Bounds on ground-state correlations in the Hubbard model on the honeycomb lattice at n = 1

Spin-½ electrons move on an infinite two-dimensional lattice with sites A and B in each cell. Each cell's bonds, with the far end's cell offset in brackets, are A–B, B–A(1,0), B–A(0,1). Each site has three bonds.

  H = −Σ_bonds t T_ij + Σ_sites (U/2) q_i²,

with T_ij = Σ_σ (c†_iσ c_jσ + h.c.) and q_i = n_i − 1. Here t = 1 and U = 12. There is n = 1 electron per site, and e is the ground-state energy per site. What can be proved about ⟨q(A00)²⟩ and ⟨S(A00)·S(B00)⟩, with S_i the spin at i, and about other local means, in any ground state averaged over the translations and point symmetries of H? Sites are named by position, so B10 is site B of cell (1,0).

Bounds and proved ranges are rounded outwards (lower ends down, upper ends up). Percentages and ratios come from the printed numbers.

Averaging also over spin rotations and the particle–hole symmetry changes none of the means bounded here. The state's expectation values (moments) have the given density, and obey four more kinds of constraint. Minimizing and maximizing a mean over all symmetric moments that do so is a semidefinite program, whose dual certifies the range.

Positivity: ⟨O†O⟩ ≥ 0 for every O on one bond, and for all linear combinations of the following. Operators are taken from windows: those of radius 0 to 3, counted in bonds, around the sites A00 B00 hold 2, 6, 14 and 24 sites. The largest supplies c_i; b_i. That of radius 2 supplies S_i; {n_i, n_i²}; c_i c_i; c†_i c_j; c_i c_j; q_i c_j; S_i c_j; c†_i c_j c_j; S_i S_j; S_i b_j. Here a pair i, j is a bond; b_iσ = (2n_i,−σ − 1)c_iσ. Adjoints and all spin components are included. Positivity is also imposed for all O on the sites A00 B00 A01 A10. These involve 657 moments and give e ≥ −0.3251.

Energy: a ground state lies below every trial state. Uncorrelated sites, filled at random so as to minimize just the on-site terms, have energy 0. A Hartree–Fock state (local spins up to 0.48, hardly any net spin) gives e ≤ −0.2465. Separate strips holding 11/12 of the bonds, in matrix-product states of bond dimension 120, give e ≤ −0.2737. So the moments' energy is held below −0.2737.

Stationarity: ⟨[H, O]⟩ = 0 for every number-conserving O. A search among O of low degree gave twelve independent equations with no new moments. An example follows. We write P_ij = c†_i↑ c†_i↓ c_j↓ c_j↑ + h.c., X_ij = Σ_σ (c†_iσ c_jσ + h.c.)(n_i,−σ − ½), Y_ij = Σ_σ (c†_iσ c_jσ + h.c.)(n_i,−σ − n_j,−σ)², S_ij = ½ c†_i σ c_j + h.c. (σ being the Pauli matrices) and R_kij = c†_k↑ c†_k↓ (c_i↓ c_j↑ + c_j↓ c_i↑) + h.c.
O = Σ_σ (n_i,−σ − ½) c†_iσ c_jσ − h.c., with i = B00, j = A00, gives after merging equivalent terms
  −1 + 2⟨q(A00)²⟩ − ⟨q(A00) q(B00)⟩ + 4⟨S(A00)·S(B00)⟩ + 2⟨P(A00,B00)⟩ + 6⟨Y(A00,B00)⟩ + 2⟨X(A00,A01)⟩ − ⟨q(B00) T(A00,A01)⟩ + 4⟨S(B00)·S(A00,A01)⟩ + 2⟨R(B00,A00,A01)⟩ = 0.
Without stationarity, the moments found at the lowest and highest ⟨q(A00)²⟩ make it −1.00 and 0.94.

Stability: the state is a ground state of H − μN for some chemical potential μ, so ⟨O†[H − μN, O]⟩ ≥ 0. This is imposed for linear combinations of one-site operators from the window of radius 2. Particle–hole symmetry allows μ = 0, so they may add or remove particles. For Hermitian O it is the sum rule ⟨[O, [H, O]]⟩ ≥ 0:
  O = q(A00) gives 3⟨T(A00,B00)⟩ ≥ 0.

The table has the proved ranges as constraints are added, and then as some are weakened again.
constraints | ⟨q(A00)²⟩ | ⟨S(A00)·S(B00)⟩ | seconds
single bonds and energy | 0.0023 to 0.4521 | −0.749 to 0.057 | <0.1
positivity and energy | 0.0197 to 0.1041 | −0.387 to −0.245 | 9
+ stationarity | 0.0387 to 0.0828 | −0.377 to −0.245 | 8
+ stability | 0.0387 to 0.0828 | −0.377 to −0.245 | 8
all four, with the mean-field ceiling −0.2465 | 0.0348 to 0.0916 | −0.377 to −0.190 | 9
no energy ceiling | 0.0000 to 0.1107 | −0.377 to 0.250 | 7
no energy ceiling and no stability | 0.0000 to 1.0000 | −0.377 to 0.250 | 5
For ⟨q(A00)²⟩, stationarity narrows the range by 48%. With no ceiling it is 2.5 times as wide, and there stability cuts 89% of the range. For ⟨S(A00)·S(B00)⟩, stationarity narrows the range by 7.0%. With no ceiling it is 4.8 times as wide.

With all constraints, the proved ranges are these, beside uncertified values.
mean | bonds apart | proved range | best trial state | mean field
⟨q(A00)²⟩ | 0 | 0.0387 to 0.0828 | 0.0427 | 0.0400
⟨T(A00,B00)⟩ | 1 | 0.337 to 0.514 | 0.353 | 0.324
⟨S(A00)·S(B00)⟩ | 1 | −0.377 to −0.245 | −0.316 | −0.240
⟨S(A00)·S(A01)⟩ | 2 | −0.120 to 0.237 | 0.142 | 0.230
⟨q(A00) q(B00)⟩ | 1 | −0.028 to −0.007 | −0.014 | −0.013
⟨q(A00) q(A01)⟩ | 2 | −0.014 to 0.018 | −0.0003 | −0.00008
⟨P(A00,B00)⟩ | 1 | 0.009 to 0.025 | 0.014 | 0.013

The sign of the spin correlation is antiferromagnetic for ⟨S(A00)·S(B00)⟩, and left open for ⟨S(A00)·S(A01)⟩. The ranges exclude the mean-field value of ⟨T(A00,B00)⟩ and ⟨S(A00)·S(B00)⟩. The energy itself is known to 19% of the 0.2737 gained over the uncorrelated sites: −0.3251 ≤ e ≤ −0.2737.